Nucleation of superconductivity at a surface in a stepped magnetic field

The linearized Ginzburg–Landau operator H = −∂²/∂x² + (−i∂/∂y − A(x))² acts in the continuum half-plane, with ∂ψ/∂x = ½ψ at x = 0. The field B = A′ is 2 for 0 < x < 2, 0 for 2 < x < 4 and 1 for x > 4, and A(0) = 0. Enclose E, the bottom of the spectrum.

Bounds are rounded outwards (lower ones down, upper ones up), and the parabolas' minima are rounded down. Gaps come from the printed numbers.

Here A = 2x, 4 and x in turn. For ψ = e^(iky)f(x), the potential for f is (A − k)², with lowest level E(k).

From above, take f = −6 + 7x − x² on 1 < x < 6, and 0 elsewhere.
x | ∫f² | ∫f′² | ∫Af² | ∫A²f²
1 to 2 | 181/30 | 49/3 | 209/10 | 2568/35
2 to 4 | 976/15 | 14/3 | 3904/15 | 15616/15
4 to 6 | 496/15 | 62/3 | 2276/15 | 73712/105
The best k is ⟨A⟩ ≈ 4.15584, with energy 0.4000 + 17.4380 − 17.2710, so E ≤ 0.567.

Outside −2.5 ≤ k ≤ 6.5, |A − k| ≥ 2.5 for 0 ≤ x ≤ 4. Any zero of A − k then has 2.5 magnetic lengths of uniform field on each side. Cut out with Neumann ends, that oscillator starts above 0.98|B|, and the potential is higher everywhere else, so E(k) ≥ 0.98. In between, E(k) − k² is a minimum of functions linear in k, so it's concave and lies above its chords. Fine step potentials bound E(k) at each node:
k | E(k) ≥ | parabola below E back to the last node (rounded) | its minimum
−2.5 | 12.601 | – | –
1 | 1.657 | k² − 1.6269k + 2.2839 | 1.622 at 0.81
2.1 | 1.682 | k² − 3.0773k + 3.7343 | 1.366 at 1.54
3 | 1.227 | k² − 5.6056k + 9.0437 | 1.188 at 2.80
3.8 | 0.519 | k² − 7.6850k + 15.2820 | 0.519 at 3.8
4 | 0.470 | k² − 8.0450k + 16.6500 | 0.470 at 4
4.2 | 0.478 | k² − 8.1600k + 17.1100 | 0.463 at 4.08
4.8 | 0.751 | k² − 8.5450k + 18.7270 | 0.472 at 4.27
5.6 | 0.982 | k² − 10.1113k + 26.2450 | 0.685 at 5.06
6.5 | 0.999 | k² − 12.0811k + 37.2762 | 0.787 at 6.04
The weakest stretch, 4 to 4.2, gives E ≥ 0.463.

Finite elements at k = 4.069 give E ≤ 0.466934. Adding nodes where the bound is weakest, with each E(k) bounded to five places:
nodes | weakest k | lower | gap/max abs(B) | seconds
2 | 2.64 | −14 | 7.2 | 0.5
4 | 1.28 | −1.8 | 1.1 | 0.8
7 | 4.22 | 0.420 | 0.023 | 1
11 | 4.06 | 0.46662 | 1.6e-4 | 2
12 | 4.07 | 0.466874 | 3.0e-5 | 2
With 12 nodes, the parabolas stay above the unrounded upper bound outside [4.06, 4.2], so any minimizing k lies there.

At k = 4.069, ⟨x⟩ ≈ 3.31, ⟨(A − k)²⟩ ≈ 0.136 and E″ ≈ 1.4, and the regions hold 0.0700, 0.7045 and 0.2255 of the state (uncertified). The band dips at least 0.533 below the bulk Landau level 1.